A quantum dot of twelve unit cubes in two layers

Layer 1:
· A B ·
C D E F
G H · ·

Layer 2:
· · · ·
I J · ·
K L · ·

Layers are stacked along z, with x to the right and y up the page. Bound the lowest eigenvalue λ of the continuum −∇² in the union of A to L, with ψ = 0 on its surface. Is the seven-point finite-difference eigenvalue a bound here?

Bounds are rounded outwards (lower ones down, upper ones up). Gaps come from the printed bounds.

Enlarging the dot lowers λ, so the enclosing 4×3×2 box gives λ ≥ π²(1/16 + 1/9 + 1/4) ≥ 4.180. The ball of the same volume 12, with a radius just under 1.4203, lies lower too (Faber–Krahn), so λ ≥ π²/1.4203² ≥ 4.892. Along a wall-to-wall chord of length ℓ, the kinetic energy is at least π²/ℓ² per unit probability. Summed over the axis-parallel chords through a point, 1/ℓ² is 1/16 + 1/9 + 1/4 = 61/144 in D; 1/16 + 1/4 + 1/4 = 9/16 in C; 1/9 + 1/4 + 1/4 = 11/18 in H; 1/4 + 1/4 + 1/4 = 3/4 in G, I, J, K and L; 1/16 + 1/4 + 1 = 21/16 in E; 1/9 + 1/4 + 1 = 49/36 in A; and no less in B and F. So λ ≥ 61π²/144 ≥ 4.180.

A plane section, which costs at least its own lowest level (certified separately), can replace two of the chords. Each cube then pays for its section and for the chord normal to it.

normal | sections and their lower bounds | a cheapest cube | λ ≥
x | ADHJL 4.69; CGIK 4.93; BE 12.33; F 19.73 | D: 4.69 + π²/16 | 5.30
y | CDEFIJ 4.69; GHKL 4.93; AB 12.33 | D: 4.69 + π²/9 | 5.78
z | ABCDEFGH 3.60; IJKL 4.93 | C: 3.60 + π²/4 | 6.06

The inscribed 2×2×2 box CDGHIJKL gives λ ≤ 3π²/4 ≤ 7.403. A better trial state mixes the normalized ground states of four boxes, each extended by zero: u₁ on CDGHIJKL (2×2×2, level 7.403), u₂ on ABDE (2×2×1, level 14.81), u₃ on CDEF (4×1×1, level 20.36) and u₄ on ADH (1×3×1, level 20.84). Where they overlap, (∫uᵢuⱼ, ∫∇uᵢ·∇uⱼ) is (0.0608, −0.150) for u₁u₂; (0.216, 1.21) for u₁u₃; (0.291, 1.77) for u₁u₄; (0.509, 6.60) for u₂u₃; (0.486, 6.54) for u₂u₄; (0.415, 4.81) for u₃u₄. These are rounded to the safe side, and ψ = 50u₁ + 4u₂ + u₃ + u₄ has ∫ψ² ≥ 2601.81 and ∫|∇ψ|² ≤ 19138.4, so λ ≤ 7.356.

Hersch's method gives each shared face its own number p, and adds p∫ψ² over that face to the energy on one side and −p∫ψ² on the other, which changes nothing in total. Each cube then separates into intervals with these Robin coefficients at their ends (∞ at walls), and λ is at least the lowest cube's level. The table gives each interval's two coefficients and its ground state, with rounded constants and coordinates measured within the cube, and adds up the exact levels, each rounded down.

cube | x ends: ground state | y | z | level ≥
A | (∞, 1.4): sin(2.15x) | (−2.7, ∞): sinh(2.67(1−y)) | (∞, ∞): sin(πz) | 4.61 − 7.16 + 9.86 = 7.31
B | (−1.4, ∞): sinh(1.14(1−x)) | (−1.4, ∞): sinh(1.14(1−y)) | (∞, ∞): sin(πz) | −1.31 − 1.31 + 9.86 = 7.24
C | (∞, −0.3): sin(1.35x) | (0.1, ∞): sin(1.63(1−y)) | (∞, 0.1): sin(1.63z) | 1.82 + 2.66 + 2.66 = 7.14
D | (0.3, 2.7): sin(1.33(1−x) + 0.46) | (0.3, 2.7): sin(1.33(1−y) + 0.46) | (∞, 0.6): sin(1.88z) | 1.77 + 1.77 + 3.53 = 7.07
E | (−2.7, 3.5): sinh(2.70(1−x) + 1.0) | (∞, 1.4): sin(2.15y) | (∞, ∞): sin(πz) | −7.28 + 4.61 + 9.86 = 7.19
F | (−3.5, ∞): sinh(3.49(1−x)) | (∞, ∞): sin(πy) | (∞, ∞): sin(πz) | −12.21 + 9.86 + 9.86 = 7.51
G | (∞, −0.1): sin(1.50x) | (∞, −0.1): sin(1.50y) | (∞, 0): sin(πz/2) | 2.26 + 2.26 + 2.46 = 6.98
H | (0.1, ∞): sin(1.63(1−x)) | (∞, −0.3): sin(1.35y) | (∞, 0): sin(πz/2) | 2.66 + 1.82 + 2.46 = 6.94
I | (∞, −0.2): sin(1.43x) | (0.1, ∞): sin(1.63(1−y)) | (−0.1, ∞): sin(1.50(1−z)) | 2.05 + 2.66 + 2.26 = 6.97
J | (0.2, ∞): sin(1.69(1−x)) | (0.3, ∞): sin(1.74(1−y)) | (−0.6, ∞): sin(1.05(1−z)) | 2.85 + 3.03 + 1.10 = 6.98
K | (∞, −0.1): sin(1.50x) | (∞, −0.1): sin(1.50y) | (0, ∞): cos(πz/2) | 2.26 + 2.26 + 2.46 = 6.98
L | (0.1, ∞): sin(1.63(1−x)) | (∞, −0.3): sin(1.35y) | (0, ∞): cos(πz/2) | 2.66 + 1.82 + 2.46 = 6.94

Hence λ ≥ 6.94, set by H and L, which beats the planes' 6.06. Subdividing tightens this. Each row below uses the optimal p on its grid for the lower bound, and Rayleigh–Ritz with piecewise triquadratic functions for the upper one. Graded parts grow as 1:3:5 from both ends.

parts per side | numbers p | functions | lower | upper | gap/upper | time
1 | 17 | 37 | 7.02 | 7.33 | 4.2% | 10 ms
2 equal | 212 | 499 | 7.12 | 7.26 | 1.9% | 50 ms
4 equal | 2000 | 4999 | 7.182 | 7.240 | 0.80% | 0.5 s
4 graded | 2000 | 4999 | 7.196 | 7.236 | 0.55% | 0.5 s
6 graded | 7092 | 18107 | 7.213 | 7.234 | 0.29% | 4.3 s

On a box, the seven-point Laplacian always underestimates λ. On this region it gives, in floating point:

spacing | inner points | eigenvalue | verdict
1/2 | 37 | 6.985 | too low
1/3 | 179 | 7.152 | too low
1/4 | 499 | 7.202 | too low
1/6 | 1961 | 7.230 | inside the enclosure
1/8 | 4999 | 7.237 | too high

It errs on both sides, so it is no bound of either kind.